20 electrons in a two-dimensional parabolic dot

N = 20 electrons have H = Σ½(pᵢ² + rᵢ²) + ΣV(rᵢⱼ) on ℝ², in oscillator units, with V = 1/r for each of 190 pair distances r. The ratio of the oscillator length to the effective Bohr radius is thus 1. E is the ground-state energy.

Bounds are rounded outwards (lower ones down, upper ones up), and the constants in the tangent and Onsager bounds in the safe direction. Gaps come from the printed numbers.

Filling shells gives 2 × 1 + 4 × 2 + 6 × 3 + 8 × 4 = 60 for V = 0, of which 59 is internal. Keeping fractions x of the internal kinetic energy and y of the trap leaves 59√(xy).

Tangent: convexity in r² gives 1/r ≥ 3/(2 × 3.2) − r²/(2 × 3.2³). Over 190 pairs that uses 20 × 1/3.2³ ≤ 0.61036 of the trap, so E ≥ 1 + 59√0.38964 + 285/3.2, at least 126.89.

Pairs: give them 0.15 of the kinetic energy and 0.69 of the trap, as 0.3p²/20 + 0.69r²/40 + 1/r each. Its levels are certified to be at least 0.5160 if even and 0.5177 if odd, and the Young diagram [2¹⁰] allows the most even pairs, (190 − 80)/2 = 55. So E ≥ 1 + 59√(0.85 × 0.31) + 55 × 0.5160 + 135 × 0.5177 ≥ 129.55. Giving them everything, as Hall and Post do, yields 124.23.

Onsager: centre a countercharge 20 on the centre of mass, ρ = 0, with surface density ∝ √(4.15² − ρ²). In the plane its potential is at least 15π(1 − ρ²/34.445)/4.15, and its self-energy is 120π/4.15. Spreading each electron on a sphere of radius 4.15/√60 costs at most √60/4.15. As field energy is positive, ΣV + 0.65933 × ½Σρᵢ² ≥ 1 × (136.261 − 37.330) up to rounding, so E ≥ 1 + 59√0.34067 + 98.931, at least 134.36.

From above, take the closed-shell determinant at internal frequency Ω. By relative quanta q, with 1/r in units of √(πΩ/2):
q | pairs | ⟨1/r⟩ | product
0 | 325/16 | 1 | 20.313
1 | 555/8 | 1/2 | 34.688
2 | 345/16 | 1/2 | 10.781
3 | 195/4 | 3/8 | 18.281
4 | 175/16 | 3/8 | 4.102
5 | 135/8 | 5/16 | 5.273
6 | 35/16 | 5/16 | 0.684
The sum is 94.122, so the energy is 1 + 29.5(Ω + 1/Ω) + 117.964√Ω, and Ω = 0.51 gives E ≤ 158.14.

Relative to the shift 158.14 − 60, the gaps are 32% for the tangent, 29% for pairs and 24% for Onsager, so 134.36 ≤ E ≤ 158.14.

For other N:
N | free | tangent point | tangent bound | radius | Onsager | Ω | upper
10 | 22 | 2.65 | 40.75 | 3.55 | 39.84 | 0.58 | 49.59
19 | 56 | 3.15 | 116.86 | 4.1 | 123.04 | 0.52 | 145.34
21 | 65 | 3.25 | 137.80 | 4.2 | 146.63 | 0.51 | 171.96
40 | 170 | 3.9 | 397.44 | 5.05 | 449.66 | 0.47 | 505.90